Seven quantum particles joined as a network of 13 bonds: bounds from springs

Seven distinguishable particles of mass 1 move in the three-dimensional continuum at zero total momentum. They are bonded along 12, 15, 17, 23, 26, 27, 34, 36, 46, 47, 56, 57, 67, and H = Σpᵢ²/2mᵢ + Σ_bonds v(r), with ħ = 1. Bound the ground-state energy E for v = −1/r and v = r³.

Bounds are rounded outwards (lower ones down, upper ones up), and the constants in their formulas in the safe direction. Percentages come from the printed numbers.

If the kinetic energy is at least Σap², with each p conjugate to its bond, then E is at least the sum of the lowest levels e(a) of ap² + v. The naive split divides each particle's 1/2m equally among its bonds. Any springs kr²/2 on the bonds give a split that wastes nothing: if their ground state has ⟨r²⟩ = (3/2)D on a bond, then a = kD²/2 and p = Σₗ⟨rₗ·r⟩pₗ/⟨r²⟩ (optimized Hall–Post). In the tables D, a and e are rounded down in turn, and sums count each bond of a row. For k = 1 the normal modes' z = ω² solve (z³ − 12z² + 43z − 45)(z³ − 14z² + 63z − 91) = 0, and are 1.87, 3.20, 3.80, 4.55, 6.25, 6.33, so Σω = ΣD ≈ 12.25.
bonds | naive a | D | a
12, 23 | 1/6 + 1/8 = 7/24 | 0.987260 | 0.487341
15, 34 | 1/6 + 1/6 = 1/3 | 1.019079 | 0.519261
17, 36 | 1/6 + 1/10 = 4/15 | 0.933678 | 0.435877
26, 27 | 1/8 + 1/10 = 9/40 | 0.879186 | 0.386484
46, 57 | 1/6 + 1/10 = 4/15 | 0.930671 | 0.433074
47, 56 | 1/6 + 1/10 = 4/15 | 0.960903 | 0.461667
67 | 1/10 + 1/10 = 1/5 | 0.833339 | 0.347226

For v = −1/r, scaling gives e(a) = −0.25/a. The best springs obey k ∝ 1/D^(3/2), solved by iteration (0.06 s) and rounded.
bond | naive e | e at k = 1 | tuned k | D | a | e
12 (×2) | −0.8572 | −0.5130 | 0.68 | 1.1615 | 0.4586 | −0.5452
15 (×2) | −0.7500 | −0.4815 | 0.62 | 1.2372 | 0.4745 | −0.5269
17 (×2) | −0.9375 | −0.5736 | 0.75 | 1.0859 | 0.4421 | −0.5655
26 (×2) | −1.1112 | −0.6469 | 0.9 | 0.9650 | 0.4190 | −0.5967
46 (×2) | −0.9375 | −0.5773 | 0.77 | 1.0699 | 0.4407 | −0.5673
47 (×2) | −0.9375 | −0.5416 | 0.73 | 1.1054 | 0.4459 | −0.5607
67 | −1.2500 | −0.7200 | 1 | 0.8979 | 0.4031 | −0.6202
Summing over bonds gives E ≥ −12.3118 (naive), −7.3878 (k = 1) and −7.3448 (tuned k). Parabolas α + 0.167 kr²/2 that touch v lie above it, so envelope theory gives Σα + (3/2)Σω ≤ −9.7853 + 15.9594 × √0.167, and E ≤ −3.2633. A Gaussian with variances sD has ⟨H⟩ ≤ 3.9899/s − 9.9734/√s, so E ≤ −6.2325 at s = 0.64. Write it as exp(−ρ²/4s). Any function of this hyperradius ρ sees at most −0.88665∇² − 40.521/ρ in 18 dimensions, the operator that reproduces those terms, so E ≤ −6.4078.
Thus −7.3448 ≤ E ≤ −6.4078. Relative to the best upper bound, the three splits fall short by 92%, 15% and 15%, and the envelope misses by 49%. Tuning the springs closes 4% of the gap left at k = 1.

For v = r³, scaling gives e(a) ≥ 3.45056 a^(3/5). The best springs obey k ∝ √D, solved by iteration (0.06 s) and rounded.
bond | naive e | e at k = 1 | tuned k | D | a | e
12 (×2) | 1.647 | 2.24176 | 0.99 | 0.998762 | 0.493775 | 2.25947
15 (×2) | 1.784 | 2.32874 | 1 | 1.026674 | 0.527029 | 2.34958
17 (×2) | 1.561 | 2.09656 | 0.96 | 0.949333 | 0.432591 | 2.08706
26 (×2) | 1.409 | 1.95060 | 0.94 | 0.900386 | 0.381026 | 1.93402
46 (×2) | 1.561 | 2.08846 | 0.96 | 0.947240 | 0.430686 | 2.08154
47 (×2) | 1.561 | 2.17013 | 0.98 | 0.976132 | 0.466888 | 2.18482
67 | 1.313 | 1.82918 | 0.91 | 0.857908 | 0.334882 | 1.78988
Summing over bonds gives E ≥ 20.359 (naive), 27.58168 (k = 1) and 27.58286 (tuned k). Parabolas α + 2.86 kr²/2 that touch v lie below it, so envelope theory gives Σα + (3/2)Σω ≥ −5.102 + 18.088 × √2.86, and E ≥ 25.487. A Gaussian with variances sD has ⟨H⟩ ≤ 4.52212/s + 77.8914 s^(3/2), so E ≤ 27.675 at s = 0.272. Functions of its hyperradius see at most −1.00492∇² + 0.979780 ρ³ in 18 dimensions, so E ≤ 27.652.
Thus 27.58286 ≤ E ≤ 27.652. Relative to the best upper bound, the three splits fall short by 26%, 0.25% and 0.25%, and the envelope misses by 7.8%. Tuning the springs closes 2% of the gap left at k = 1.